XY network of seven spins with a mode that reaches two spins

With Pauli matrices X, Y, Z, and no cut-off on the quanta, whose energy is the unit,
H = h + a†a + gV(a + a†), g = 0.6,
h = X₁ + X₂ + X₃ + X₄ + X₅ + X₆ + X₇ + X₁X₂ + Y₁Y₂ + X₁X₆ + Y₁Y₆ + X₂X₃ + Y₂Y₃ + X₂X₇ + Y₂Y₇ + X₃X₄ + Y₃Y₄ + X₄X₅ + Y₄Y₅ + X₅X₆ + Y₅Y₆ + X₆X₇ + Y₆Y₇,
V = Z₃ + Z₄.
Enclose the lowest energy E.

Bounds are rounded outwards (lower ones down, upper ones up). Gaps come from the printed numbers.

h has the lowest level −10.8477. With |A|² = A†A, dropping |a + gV|² leaves h − 0.36V² ≥ −11.351, where
V² = 2 + 2Z₃Z₄.
The bound ignores the commutators
C = [h, V] = −2i(Y₃ + Y₄) − 2i(X₂Y₃ − Y₂X₃ − X₄Y₅ + Y₄X₅),
D = [V, C] = −4(X₃ + X₄) − 4(X₂X₃ + Y₂Y₃ + X₄X₅ + Y₄Y₅),
C†C = 24 + 8(X₂ + X₅) − 8(Z₂Z₃ − Y₃Y₄ + Z₄Z₅) + 8(X₂Y₃Y₄ − Y₂X₃Y₄ − Y₃X₄Y₅ + Y₃Y₄X₅) − 8(X₂Y₃X₄Y₅ − X₂Y₃Y₄X₅ − Y₂X₃X₄Y₅ + Y₂X₃Y₄X₅).

Eigenstates have ⟨[H, Va]⟩ = ⟨(C − V)a − gV²⟩ = 0. Adding cg times this and its adjoint turns the square into |a + g(1 − c)V − gcC|², and leaves h − g²[(1 + c²)V² − c(1 − c)D + c²C†C]. Its lowest level, a lower bound on E for any c, is at least −11.184 at c = 0.05, −11.096 at 0.1, −11.086 at 0.15, −11.155 at 0.2 and −11.310 at 0.25 (near the best of eleven values tried, 70 ms in all). For c = 0.15 the operator is
h − 0.3681V² + 0.0459D − 0.0081C†C = −0.9306 + X₁ + X₆ + X₇ + 0.9352(X₂ + X₅) + 0.8164(X₃ + X₄) + X₁X₂ + Y₁Y₂ + X₁X₆ + Y₁Y₆ + X₂X₇ + Y₂Y₇ + X₃X₄ + X₅X₆ + Y₅Y₆ + X₆X₇ + Y₆Y₇ + 0.8164(X₂X₃ + Y₂Y₃ + X₄X₅ + Y₄Y₅) + 0.0648(Z₂Z₃ + Z₄Z₅) + 0.9352Y₃Y₄ − 0.7362Z₃Z₄ − 0.0648(X₂Y₃Y₄ − Y₂X₃Y₄ − Y₃X₄Y₅ + Y₃Y₄X₅) + 0.0648(X₂Y₃X₄Y₅ − X₂Y₃Y₄X₅ − Y₂X₃X₄Y₅ + Y₂X₃Y₄X₅).

The adiabatic bound works with the coordinate q = (a + a†)/2 instead. The zero-point energy of an oscillator of frequency κ gives a†a ≥ (1 − κ²)q² − (1 − κ)/2, and what is left can be minimized at each q. The lowest level of h + 1.2qV is concave in q, so it lies above its chords, and its slope is at most 2.4 in size. At q = 0, ±0.2, …, ±1.4 it is at least −10.848, −10.872, −10.945, −11.069, −11.245, −11.472, −11.745, −12.055. With κ = 0.55 the worst piece is −10.848 − 0.12q + 0.6975q² − 0.225, at q ≈ 0.086, so E ≥ −11.079. A finer and wider grid gives −11.049 at κ = 0.6, and a coherent state at q = 0 gives E ≤ −10.847.

Ritz gives −10.946 with 1 quantum, −10.9669 with 2 and −10.97317 with 4. From below, E ≥ x if every 128×128 pivot Fₙ = h + n − x − (n + 1)g²VFₙ₊₁⁻¹V is positive, where a completed square shows Fₙ ≥ n/2 for large n. With that and Ritz at 18 quanta, E is in [−10.9734188, −10.9734187] (0.5 s). Relative to the shift from h's level (≈ 0.126) the gaps are 300% (square), 89% (commutator) and 60% (adiabatic).

uncertified means | h | V² | D | C†C
lowest level at c = 0 | −10.75 | 1.67 | 11.48 | 28.70
at c = 0.15 | −10.77 | 1.56 | 10.77 | 28.89
Ritz state, with ⟨a†a⟩ ≈ 0.086 | −10.71 | 1.43 | 10.36 | 29.24

As g varies, with the lower bounds on the left:
g | square | commutator (c) | adiabatic (κ) | E | coherent state
0.15 | −10.874 | −10.860 (0.15) | −10.858 (0.98) | [−10.854, −10.853] | −10.847
0.3 | −10.956 | −10.897 (0.15) | −10.898 (0.9) | [−10.873, −10.872] | −10.847
0.45 | −11.107 | −10.967 (0.15) | −10.948 (0.8) | [−10.910, −10.909] | −10.847
0.6 | −11.351 | −11.086 (0.15) | −11.049 (0.6) | [−10.974, −10.973] | −10.847
0.9 | −12.274 | −11.744 (0.1) | −11.874 (0.1) | [−11.506, −11.505] | −11.397
1.2 | −14.087 | −13.691 (0.05) | −14.055 (0.05) | [−13.587, −13.586] | −13.565